Ground-state phase diagram of the Ising model on the centred square lattice

The infinite centred square lattice consists of the integer points (x, y), of type A where x + y is even and B where it is odd, with metric R² = x² + y². Each site has a spin σ = ±1, and H = Σ J σᵢσⱼ, counting each pair once, with couplings labelled by symmetry class.

class | R² | example | pairs per site
1 | 1 | (0,0) to (1,0), A–B | 2
2′ | 2 | (1,0) to (0,1), B–B | 1
3 | 4 | (0,0) to (2,0), A–A | 1
3′ | 4 | (−1,0) to (1,0), B–B | 1

Bound the ground-state energy per site, E₀, for all real J₁, J₂′, J₃ and J₃′.

With spatial averages C = ⟨σᵢσⱼ⟩, the energy per site is E = 2J₁C₁ + J₂′C₂′ + J₃C₃ + J₃′C₃′. An inequality that holds in every state of a small cluster can be averaged over all the cluster's symmetry images. That makes it a linear constraint on these moments in any configuration, periodic or not. Below, a, b, c, … are the values on a cluster's sites, in order, and brackets give the classes of their pairs.

On the straight row a (−1,0), b (0,0), c (1,0) [ab, bc in class 1; ac in 3′], ⟨(a−b+c)²⟩ = 3 − 4C₁ + 2C₃′ ≥ 1, as the sum is odd, so L₁ = 1 − 2C₁ + C₃′ ≥ 0.
On the straight row a (0,0), b (1,0), c (2,0) [ab, bc in 1; ac in 3], (a−b+c)² ≥ 1 gives L₂ = 1 − 2C₁ + C₃ ≥ 0.
On (0,0), (1,0), (0,1) [ab, ac in 1; bc in 2′], (b+c−a)² ≥ 1 gives L₃ = 1 − 2C₁ + C₂′ ≥ 0.
On (−1,0), (1,0), (0,1) [ac, bc in 2′; ab in 3′], (a+b−c)² ≥ 1 gives L₄ = 1 − 2C₂′ + C₃′ ≥ 0.
On the sites of L₁, (a+b+c)² ≥ 1 gives L₅ = 1 + 2C₁ + C₃′ ≥ 0.
On the sites of L₂, (a+b+c)² ≥ 1 gives L₆ = 1 + 2C₁ + C₃ ≥ 0.
On the sites of L₃, (a+b+c)² ≥ 1 gives L₇ = 1 + 2C₁ + C₂′ ≥ 0.
On the centred square a (0,−1), b (−1,0), c (0,0), d (1,0), e (0,1) [ac, bc, cd, ce in 1; ab, ad, be, de in 2′; ae, bd in 3′], ⟨(a+b−c+d+e)²⟩ = 5 − 8C₁ + 8C₂′ + 4C₃′ ≥ 1, so L₈ = 1 − 2C₁ + 2C₂′ + C₃′ ≥ 0.
On the sites of L₈, ⟨(a+b+c+d+e)²⟩ = 5 + 8C₁ + 8C₂′ + 4C₃′ ≥ 1, so L₉ = 1 + 2C₁ + 2C₂′ + C₃′ ≥ 0.

These, with the obvious 1 − C₃ ≥ 0 and 1 − C₃′ ≥ 0, enclose a polytope with 11 vertices. As E is linear, its least value at a vertex bounds E₀ from below.

vertex | k with Lₖ = 0 | C₁ | C₂′ | C₃ | C₃′ | E
I | 1, 2, 3, 4 | 1 | 1 | 1 | 1 | 2J₁ + J₂′ + J₃ + J₃′
II | 4, 5, 6, 7 | −1 | 1 | 1 | 1 | J₂′ + J₃ + J₃′ − 2J₁
III | 2, 4, 6 | 0 | 1 | −1 | 1 | J₂′ − J₃ + J₃′
IV | 1, 4, 5, 8, 9 | 0 | 0 | 1 | −1 | J₃ − J₃′
V | 1, 2, 4, 5, 6, 8, 9 | 0 | 0 | −1 | −1 | −J₃ − J₃′
VI | 3, 7, 8, 9 | 0 | −1 | 1 | 1 | J₃ + J₃′ − J₂′
VII | 1, 3, 8 | 1/2 | 0 | 1 | 0 | J₁ + J₃
VIII | 1, 2, 3, 8 | 1/2 | 0 | 0 | 0 | J₁
IX | 2, 3, 6, 7, 8, 9 | 0 | −1 | −1 | 1 | J₃′ − J₂′ − J₃
X | 5, 7, 9 | −1/2 | 0 | 1 | 0 | J₃ − J₁
XI | 5, 6, 7, 9 | −1/2 | 0 | 0 | 0 | −J₁

Periodic structures realize these:
I: σ = +1 everywhere.
II: σ = −1 on type A and σ = +1 on type B.
III: σ = −1 only where x − y ≡ 0 mod 4 (4-site cell).
IV: σ = −1 only where x − y ≡ 1 mod 4 (4-site cell).
V: σ = −1 only where x − y ≡ 0, 3 mod 4 (4-site cell).
VI: σ = +1 only at (1,0), with periods (2,0), (0,2) (4-site √2×√2 cell).
VII: σ = −1 only at (1,0), with periods (2,2), (2,−2) (8-site 2×2 cell).
VIII: σ = −1 only where y ≡ 0, 1 mod 4 (8-site cell).
IX: σ = −1 only at (0,0), (1,0), (1,2), (1,3), with periods (2,2), (2,−2) (8-site 2×2 cell).
X: σ = +1 only at (1,0), (1,2), (0,3), with periods (2,2), (2,−2) (8-site 2×2 cell).
XI: σ = −1 only where 2x + y ≡ 0, 1 mod 4 (8-site cell).

As all 11 are realized, the bound is always exact. A realized vertex is a ground state wherever no adjacent vertex (in brackets) is lower, for example:
IX: J₁ + J₂′ + J₃ ≥ 0 (I), J₂′ + J₃ ≥ J₁ (II), J₂′ ≥ 0 (III), J₂′ ≥ 2J₃′ (V), J₃ ≥ 0 (VI), J₁ + J₂′ + J₃ ≥ J₃′ (VIII), J₂′ + J₃ ≥ J₁ + J₃′ (XI).
X: J₂′ + J₃′ ≥ J₁ (II), J₁ ≥ J₃′ (IV), J₁ + J₃′ ≥ J₂′ (VI), J₃ ≤ 0 (XI).
XI: J₂′ + J₃ + J₃′ ≥ J₁ (II), J₁ ≥ J₃ + J₃′ (V), J₁ + J₃′ ≥ J₂′ + J₃ (IX), J₃ ≥ 0 (X).

The last table starts from the box in which each moment has its own range, and admits the Lₖ by cluster size. It counts the region's vertices and those that a structure realizes. The searches whose results were kept took 0.4 s.

inequalities | vertices | realized | relative volume
none | 16 | 2 | 6.62
up to 3 sites | 9 | 7 | 1.24
up to 5 sites | 11 | 11 | 1.00